Choosing moments to bound the energy of a C₁₃H₁₃ radical with one hexagon in the Hubbard model

The molecule is C₁₃H₁₃, with the SMILES [CH2]C(=C)C=C1C=CC=CC1=CC=C. Its 13 carbons, numbered in that order, have one π orbital each, and the 13 bonds are 1–2–3, 4–5–…–13, 2–4 and 5–10. The Hamiltonian is H = −t Σ hᵢⱼ + U Σ nᵢ↑nᵢ↓, where hᵢⱼ = Σσ (c†ᵢσ cⱼσ + h.c.) hops along a bond. Here t = 1 and U = 1.5, so energies are in units of t.

E₀ is the lowest energy of this finite lattice model with 13 π electrons. Which of 11 families of constraints raise a lower bound on it most cheaply?

Bounds are rounded outwards (lower ones down, upper ones up), and in the table of candidates, shares between 1.5% and 2% are rounded down. Unless stated otherwise, gaps and percentages come from the printed numbers.

The Hückel levels are ±2.278, ±1.772, ±1.541, ±1.120, ±1, ±0.203 and 0, so 13 free electrons leave an open shell, with one in the orbital at 0, at a total of −15.83. With the interaction, the best determinant found gives E₀ ≤ −11.273, and a matrix-product state of bond dimension 200 gives E₀ ≤ −11.731. Their difference, 0.458, serves as the correlation energy.

A ground state chosen with total Sᶻ = ½ makes the matrix ⟨A†B⟩ positive semidefinite for A, B in any list of operators, and has ⟨A†(Σnᵢ − 13)⟩ = ⟨A†(Sᶻ − ½)⟩ = 0, so the least ⟨H⟩ under these conditions is a lower bound. The first list has 1, cᵢσ, nᵢ, nᵢ↑nᵢ↓, cᵢ↑cᵢ↓, the spins Sᵢ and their adjoints. Averaging over particle–hole conjugation and the symmetry (1↔3) leaves 559 unknown moments, and the bound is −15.829, which up to rounding is no better than dropping the interaction. No state has the optimal moments found. They make atom 2 empty, single and double with probabilities p₀ = 0.000, p₁ = 1.000 and p₂ = 0.000, for which Cauchy–Schwarz limits √(⟨h₁₂⟩² + ⟨h₂₃⟩² + ⟨h₂₄⟩²) to √(8p₁)(√p₀ + √p₂) = 0.00, yet they have √(1.256² + 1.256² + 0.895²) = 1.99.

At atom 2 the equations of motion are
  [c₂↑, H] = −c₁↑ − c₃↑ − c₄↑ + 1.5n₂↓c₂↑,
  [n₂↓c₂↑, H] = 1.5n₂↓c₂↑ − (n₂↓c₁↑ − S⁻₂c₁↓ + c†₁↓c₂↑c₂↓) − (n₂↓c₃↑ − S⁻₂c₃↓ + c†₃↓c₂↑c₂↓) − (n₂↓c₄↑ − S⁻₂c₄↓ + c†₄↓c₂↑c₂↓).
They suggest some of these 11 candidates, each taken together with adjoints, spin-rotated images and i ↔ j:
- Hubbard operators: nᵢ↓cᵢ↑ on the 13 atoms
- bond hops: c†ᵢσ cⱼσ′ on the 13 bonds
- spin-dressed electrons: Sᶻᵢcⱼ↑ + S⁻ᵢcⱼ↓ on the 13 bonds
- charge-dressed electrons: nᵢcⱼ↑ on the 13 bonds
- pair-dressed holes: c†ⱼ↓cᵢ↑cᵢ↓ on the 13 bonds
- exchange operators: Sᵢ·Sⱼ on the 13 bonds
- distant charge dressings: nᵢcₖ↑ on the 16 pairs i, k two bonds apart
- distant hops: c†ᵢσ cₖσ′ on the 16 pairs i, k two bonds apart
- two-site density matrices: ρ ⪰ 0 on the 13 bonds
- three-site density matrices: ρ ⪰ 0 on the 16 connected triples
- stationarity conditions: ⟨[H, A†B]⟩ = 0, true of any eigenstate, for A and B of the form cᵢ↑ or nᵢ↓cᵢ↑

Each round tries every candidate left. The table gives the share of the remaining gap that it closes, and in brackets the moments that it adds. Of those that close at least 2% and a third of the round's largest share, the best per added moment is kept. A row ends when its family is kept, and too large means over 3500 moments. We stop after six rounds. Figures for sets whose bounds aren't printed use unrounded values.

candidate | round 1 | round 2 | round 3 | round 4 | round 5 | round 6
Hubbard operators | 88% (200) | 82% (164)
bond hops | 78% (880) | 68% (856) | 4% (856) | 9% (783) | 7% (680) | 4% (680)
spin-dressed electrons | 0% (560) | 46% (524) | 55% (766)
charge-dressed electrons | 55% (531) | 34% (495) | 16% (737) | 10% (1167) | too large | too large
pair-dressed holes | 46% (505) | 23% (481) | 11% (723) | 11% (1182) | too large | too large
exchange operators | 0% (309) | 0% (309) | 0% (309) | 0% (309) | 0% (236) | 0% (236)
distant charge dressings | 3% (703) | 6% (703) | 13% (925) | 9% (1550) | too large | too large
distant hops | 3% (1130) | 11% (1130) | 1% (1101) | 6% (1037) | too large | too large
two-site density matrices | 33% (36)
three-site density matrices | 67% (1337) | 51% (1301) | 23% (1257) | 19% (1067)
stationarity conditions | 0% (265) | 1% (253) | 5% (190) | 1.8% (190) | 11% (160)

round | added | moments | largest block | seconds for the kept set | E₀ ≥ | gap/correlation energy
1 | two-site density matrices | 595 | 24 | 0.5 | −14.484 | 601%
2 | Hubbard operators | 759 | 24 | 0.6 | −12.220 | 107%
3 | spin-dressed electrons | 1525 | 48 | 2.6 | −11.949 | 48%
4 | three-site density matrices | 2592 | 48 | 13 | −11.908 | 39%
5 | stationarity conditions | 2752 | 48 | 19 | −11.889 | 34%
6 | bond hops | 3432 | 48 | 29 | −11.883 | 33%

The spin-dressed electrons work together with the two-site density matrices: they raise the bound by under 0.001 in round 1, but by 1.263 in round 2. Once the Hubbard operators are in, the gain from bond hops falls from 1.865 to 0.019. Leaving one family out of the final set multiplies its gap by 1.00 (two-site density matrices), 1.72 (Hubbard operators), 1.97 (spin-dressed electrons), 1.23 (three-site density matrices), 1.09 (stationarity conditions) and 1.04 (bond hops).

Here are some uncertified moments of the optima found, beside the symmetry-averaged trial state's. Some spin correlations are left out.

moment | round 1 | round 2 | round 6 | trial state
⟨n₁↑n₁↓⟩ | 0.064 | 0.081 | 0.113 | 0.118
⟨n₂↑n₂↓⟩ | 0.064 | 0.200 | 0.202 | 0.205
⟨n₄↑n₄↓⟩ | 0.047 | 0.123 | 0.157 | 0.177
⟨n₅↑n₅↓⟩ | 0.047 | 0.184 | 0.194 | 0.208
⟨n₆↑n₆↓⟩ | 0.064 | 0.160 | 0.178 | 0.193
⟨h₁₂⟩ | 1.131 | 1.191 | 1.190 | 1.190
⟨h₂₄⟩ | 1.147 | 0.946 | 0.904 | 0.902
⟨h₄₅⟩ | 1.158 | 1.151 | 1.235 | 1.243
⟨h₅₆⟩ | 1.150 | 1.073 | 1.025 | 1.012
⟨h₅,₁₀⟩ | 0.936 | 0.905 | 0.863 | 0.886
⟨S₁·S₂⟩ | – | – | −0.221 | −0.216
⟨S₂·S₄⟩ | – | – | −0.122 | −0.112
⟨S₄·S₅⟩ | – | – | −0.238 | −0.214
⟨S₅·S₆⟩ | – | – | −0.153 | −0.133

The mean occupations per one-electron orbital, each rounded on its own, are:

level | round 1 | round 2 | round 6 | trial state
−2.278 | 1.999 | 1.988 | 1.979 | 1.980
−1.772 | 1.995 | 1.978 | 1.970 | 1.969
−1.541 | 1.994 | 1.972 | 1.965 | 1.967
−1.120 | 1.980 | 1.947 | 1.950 | 1.959
−1.000 | 1.985 | 1.935 | 1.946 | 1.955
−0.203 | 1.962 | 1.433 | 1.713 | 1.779
0.000 | 1.000 | 1.000 | 1.000 | 1.000
0.203 | 0.038 | 0.567 | 0.287 | 0.221
1.000 | 0.015 | 0.065 | 0.054 | 0.045
1.120 | 0.020 | 0.053 | 0.050 | 0.041
1.541 | 0.005 | 0.028 | 0.035 | 0.033
1.772 | 0.005 | 0.022 | 0.030 | 0.031
2.278 | 0.001 | 0.012 | 0.021 | 0.020

With the multipliers checked in interval arithmetic, the families kept give −11.883 ≤ E₀ ≤ −11.731. For other values of U, here is the bracket with the first list and Hubbard operators, and the share of it that one more family closes. Families that would need 1800 moments or more in the original model are left out.

U | 1 | 2 | 4 | 8 | 16
E₀ ≤ | −12.965 | −10.618 | −7.297 | −4.163 | −2.167
E₀ ≥ | −13.252 | −11.303 | −8.510 | −5.442 | −3.032
bond hops | 0.5% | 3% | 5% | 4% | 2%
spin-dressed electrons | 54% | 55% | 54% | 55% | 58%
charge-dressed electrons | 14% | 15% | 18% | 17% | 14%
pair-dressed holes | 9% | 7% | 6% | 4% | 2%
exchange operators | 0% | 0% | 0% | 0% | 0%
distant charge dressings | 18% | 10% | 4% | 1% | 0.1%
two-site density matrices | 0.2% | <0.1% | <0.1% | 0.1% | 0.4%
stationarity conditions | 0.1% | 0.1% | 0.2% | 0.3% | 0.4%